Local energies for Rydberg atoms with blockade on a graph of six sites and eight bonds

The bonds ⟨ij⟩ are 1–2, 1–3, 2–4, 2–5, 3–5, 3–6, 4–6, 5–6. Each atom is 0 or 1 (excited, at energy δ), and bonded atoms are never both excited. Each allowed flip has amplitude −g. Enclose the lowest eigenvalue E₀ for
  (a) g = 3; δ = −2
  (b) g = 1; δ = 2
  (c) g = 1; δ = −3

Bounds are rounded outwards (lower ones down, upper ones up). Percentages come from the rounded numbers as printed.

(a) No off-diagonal element is positive, so by Perron–Frobenius some ground state is nonnegative and has every symmetry. Up to the site permutation (1 4)(3 6), the amplitudes (with their weights) are ψ₁ on 000000 (1), ψ₂ on 100000 (2), ψ₃ on 010000 (1), ψ₄ on 001000 (2), ψ₅ on 000010 (1), ψ₆ on 100100 (1), ψ₇ on 100010 (2), ψ₈ on 100001 (2), ψ₉ on 011000 (2), ψ₁₀ on 100110 (1). The weight w counts the configurations that share an amplitude. H is symmetric for the squared norm Σ wψ², and ⟨H⟩ = Σ wψ(Hψ)/Σ wψ². On the amplitudes, H acts as
  (Hψ)₁ = −6ψ₂ − 3ψ₃ − 6ψ₄ − 3ψ₅
  (Hψ)₂ = −3ψ₁ − 2ψ₂ − 3ψ₆ − 3ψ₇ − 3ψ₈
  (Hψ)₃ = −3ψ₁ − 2ψ₃ − 6ψ₉
  (Hψ)₄ = −3ψ₁ − 2ψ₄ − 3ψ₈ − 3ψ₉
  (Hψ)₅ = −3ψ₁ − 2ψ₅ − 6ψ₇
  (Hψ)₆ = −6ψ₂ − 4ψ₆ − 3ψ₁₀
  (Hψ)₇ = −3ψ₂ − 3ψ₅ − 4ψ₇ − 3ψ₁₀
  (Hψ)₈ = −3ψ₂ − 3ψ₄ − 4ψ₈
  (Hψ)₉ = −3ψ₃ − 3ψ₄ − 4ψ₉
  (Hψ)₁₀ = −3ψ₆ − 6ψ₇ − 6ψ₁₀
The row sums are −18, −14, −11, −11, −11, −13, −13, −10, −10, −15, so E₀ ≥ −18 (Gershgorin).

For any positive ψ, the lowest level is a weighted average of the entry-by-entry ratios Hψ/ψ, as the overlap of ψ with that nonnegative ground state shows. So the least ratio is a lower bound (Barta), while ⟨H⟩ is an upper bound. ψ = (6, 5, 3, 3, 5, 5, 5, 3, 2, 6) gives Hψ = (−72, −67, −36, −39, −58, −68, −68, −36, −26, −81), with ratios −12, −13.4, −12, −13, −11.6, −13.6, −13.6, −12, −13, −13.5. The least gives E₀ ≥ −68/5 = −13.6, and ⟨H⟩ = (−432 − 670 − 108 − 234 − 290 − 340 − 680 − 216 − 104 − 486)/(36 + 50 + 9 + 18 + 25 + 25 + 50 + 18 + 8 + 36) = −712/55 ≤ −12.9454.

ψ = (14, 14, 7, 7, 12, 16, 15, 7, 5, 20) gives Hψ = (−183, −184, −86, −92, −156, −208, −198, −91, −62, −258), with ratios of about −13.07, −13.14, −12.29, −13.14, −13, −13, −13.2, −13, −12.4, −12.9. The least gives E₀ ≥ −66/5 = −13.2, and ⟨H⟩ = (−2562 − 5152 − 602 − 1288 − 1872 − 3328 − 5940 − 1274 − 620 − 5160)/(196 + 392 + 49 + 98 + 144 + 256 + 450 + 98 + 50 + 400) = −9266/711 ≤ −13.0323.

Hence −13.2 ≤ E₀ ≤ −13.0323, a gap of 2.4% of the trial energy's depth below the best unsymmetrized configuration (at −6). Numerically (uncertified) E₀ ≈ −13.0377, so the lower bound has 97% of the slack.

(b) Now
  (Hψ)₁ = −2ψ₂ − ψ₃ − 2ψ₄ − ψ₅
  (Hψ)₂ = −ψ₁ + 2ψ₂ − ψ₆ − ψ₇ − ψ₈
  (Hψ)₃ = −ψ₁ + 2ψ₃ − 2ψ₉
  (Hψ)₄ = −ψ₁ + 2ψ₄ − ψ₈ − ψ₉
  (Hψ)₅ = −ψ₁ + 2ψ₅ − 2ψ₇
  (Hψ)₆ = −2ψ₂ + 4ψ₆ − ψ₁₀
  (Hψ)₇ = −ψ₂ − ψ₅ + 4ψ₇ − ψ₁₀
  (Hψ)₈ = −ψ₂ − ψ₄ + 4ψ₈
  (Hψ)₉ = −ψ₃ − ψ₄ + 4ψ₉
  (Hψ)₁₀ = −ψ₆ − 2ψ₇ + 6ψ₁₀
The row sums are −6, −2, −1, −1, −1, 1, 1, 2, 2, 3, so E₀ ≥ −6.

ψ = (6, 3, 2, 2, 2, 2, 1, 1, 1, 1) gives Hψ = (−14, −4, −4, −4, −4, 1, −2, −1, 0, 2), with ratios of about −2.33, −1.33, −2, −2, −2, 0.5, −2, −1, 0, 2. The least gives E₀ ≥ −7/3 ≥ −2.3334, and ⟨H⟩ = (−84 − 24 − 8 − 16 − 8 + 2 − 4 − 2 + 2)/(36 + 18 + 4 + 8 + 4 + 4 + 2 + 2 + 2 + 1) = −142/81 ≤ −1.7530.

ψ = (16, 6, 5, 5, 5, 3, 2, 2, 2, 1) gives Hψ = (−32, −11, −10, −10, −10, −1, −4, −3, −2, −1), with ratios of about −2, −1.83, −2, −2, −2, −0.33, −2, −1.5, −1, −1. The least gives E₀ ≥ −2, and ⟨H⟩ = (−512 − 132 − 50 − 100 − 50 − 3 − 16 − 12 − 8 − 1)/(256 + 72 + 25 + 50 + 25 + 9 + 8 + 8 + 8 + 1) = −442/231 ≤ −1.9134.

Hence −2 ≤ E₀ ≤ −1.9134, a gap of 4.5% of the trial energy's depth below the best unsymmetrized configuration (at 0). Numerically E₀ ≈ −1.9292, so the lower bound has 82% of the slack.

(c) Now
  (Hψ)₁ = −2ψ₂ − ψ₃ − 2ψ₄ − ψ₅
  (Hψ)₂ = −ψ₁ − 3ψ₂ − ψ₆ − ψ₇ − ψ₈
  (Hψ)₃ = −ψ₁ − 3ψ₃ − 2ψ₉
  (Hψ)₄ = −ψ₁ − 3ψ₄ − ψ₈ − ψ₉
  (Hψ)₅ = −ψ₁ − 3ψ₅ − 2ψ₇
  (Hψ)₆ = −2ψ₂ − 6ψ₆ − ψ₁₀
  (Hψ)₇ = −ψ₂ − ψ₅ − 6ψ₇ − ψ₁₀
  (Hψ)₈ = −ψ₂ − ψ₄ − 6ψ₈
  (Hψ)₉ = −ψ₃ − ψ₄ − 6ψ₉
  (Hψ)₁₀ = −ψ₆ − 2ψ₇ − 9ψ₁₀
The row sums are −6, −7, −6, −6, −6, −9, −9, −8, −8, −12, so E₀ ≥ −12.

ψ = (1, 1, 1, 1, 1, 2, 2, 1, 1, 6) gives Hψ = (−6, −9, −6, −6, −8, −20, −20, −8, −8, −60), with ratios −6, −9, −6, −6, −8, −10, −10, −8, −8, −10. The least gives E₀ ≥ −10, and ⟨H⟩ = (−6 − 18 − 6 − 12 − 8 − 40 − 80 − 16 − 16 − 360)/(1 + 2 + 1 + 2 + 1 + 4 + 8 + 2 + 2 + 36) = −562/59 ≤ −9.5254.

ψ = (3, 8, 1, 2, 8, 24, 24, 3, 1, 78) gives Hψ = (−29, −78, −8, −13, −75, −238, −238, −28, −9, −774), with ratios of about −9.67, −9.75, −8, −6.5, −9.375, −9.92, −9.92, −9.33, −9, −9.92. The least gives E₀ ≥ −129/13 ≥ −9.9231, and ⟨H⟩ = (−87 − 1248 − 8 − 52 − 600 − 5712 − 11424 − 168 − 18 − 60372)/(9 + 128 + 1 + 8 + 64 + 576 + 1152 + 18 + 2 + 6084) ≤ −9.9091.

Hence −9.9231 ≤ E₀ ≤ −9.9091, a gap of 1.5% of the trial energy's depth below the best unsymmetrized configuration (at −9). Numerically E₀ ≈ −9.9126, so the lower bound has 75% of the slack.